Ranking 4 shapes of H₈⁷⁺

Shape I: Sites 1–8 are fixed in the xy plane at (0,0), (0,2), (1,1), (2,0), (2,2), (3,1), (4,0) and (4,2), with x in units of 0.9 and y in units of 0.9√3.
Shape II: Sites 1–8 are fixed in the xy plane at (0,2), (2,2), (3,1), (4,0), (4,2), (5,1), (6,2) and (8,2), with x in units of 0.9 and y in units of 0.9√3.
Shape III: Sites 1–8 are fixed in the xy plane at (0,1), (0,3), (2,1), (2,3), (3,0), (3,2), (3,4) and (5,2), with x in units of 0.9 and y in units of 0.9√3.
Shape IV: Sites 1–8 are fixed in the xy plane at (0,3), (2,1), (2,3), (3,0), (3,2), (4,1), (4,3) and (6,3), with x in units of 0.9 and y in units of 0.9√3.
Each site holds a proton. An electron in ℝ³ has H = −½Δ − Σ Zᵢ/rᵢ in atomic units, Zᵢ being the 8 charges and rᵢ its distances to them. How do I, II, III and IV rank by the ground energy E, and by E + U with the nuclear repulsion U?

Bounds are rounded outwards (lower ones down, upper ones up). Differences and the percentage come from the printed bounds.

First, each one's point group, its repulsion, and the upper bound from an atomic orbital exp(−Zᵢrᵢ) on the best site:
I (D₂h): U = 13/1.8 + 7/√9.72 + 6/3.6 + 2/√22.68 is in [11.5541, 11.5542]. Site 3 feels the potential 5/1.8 + 2/3.12 ≈ 3.42, and gives E ≤ −3.70.
II (C₂v): U = 11/1.8 + 5/√9.72 + 5/3.6 + 4/√22.68 + 2/5.4 + 1/7.2 is in [10.4529, 10.4530]. Site 5 feels the potential 4/1.8 + 1/3.12 + 2/3.6 ≈ 3.10, and gives E ≤ −3.42.
III (C₂v): U = 7/1.8 + 10/√9.72 + 4/3.6 + 4/√22.68 + 2/5.4 + 1/√38.88 is in [9.5781, 9.5782]. Site 6 feels the potential 3/1.8 + 4/3.12 ≈ 2.95, and gives E ≤ −3.31.
IV (C₂v): U = 10/1.8 + 5/√9.72 + 6/3.6 + 4/√22.68 + 3/5.4 is in [10.2214, 10.2215]. Site 5 feels the potential 4/1.8 + 3/3.12 ≈ 3.18, and gives E ≤ −3.50.

By Lieb's monotonicity theorem, E can't fall if none of the 28 distances shrinks. No matching of equal nuclei does that for any two of I, II, III and IV.

Write E = −k²/2. Relative to −½Δ + k²/2, each k/rᵢ has the eigenvalue 1/n on the nth shell of Sturmians (hydrogen orbitals with exponent k) about its site. Raising these to 1/(N+1) past shell N can only strengthen the attraction, and dropping them only weaken it, so finite matrices enclose E (Birman–Schwinger). The table has these enclosures, and how many of the 6 pairs they order.
N | I | II | III | IV | by E | by E+U | time
2 | [−5.74, −2.30] | [−5.73, −2.16] | [−5.66, −1.83] | [−5.70, −2.03] | 0 | 0 | 50 ms
4 | [−4.23, −3.59] | [−4.08, −3.22] | [−3.74, −2.88] | [−3.94, −3.06] | 0 | 3 | 50 ms
6 | [−4.121, −4.034] | [−3.89, −3.65] | [−3.55, −3.38] | [−3.75, −3.57] | 5 | 5 | 0.1 s
8 | [−4.108, −4.083] | [−3.858, −3.807] | [−3.523, −3.480] | [−3.722, −3.683] | 6 | 6 | 0.3 s
12 | [−4.1019, −4.0949] | [−3.849, −3.838] | [−3.513, −3.502] | [−3.7134, −3.7037] | 6 | 6 | 4.6 s

With the best bounds above, the differences in E are II − I in [0.245, 0.264], IV − II in [0.124, 0.146] and III − IV in [0.190, 0.212]. So I < II < IV < III. The widest enclosure is 1.9% of the least difference between I and III, 0.5819. The single orbitals wrongly put IV below II. The differences in E + U are IV − III in [0.431, 0.453], II − IV in [0.086, 0.107] and I − II in [0.837, 0.856]. So III < IV < II < I.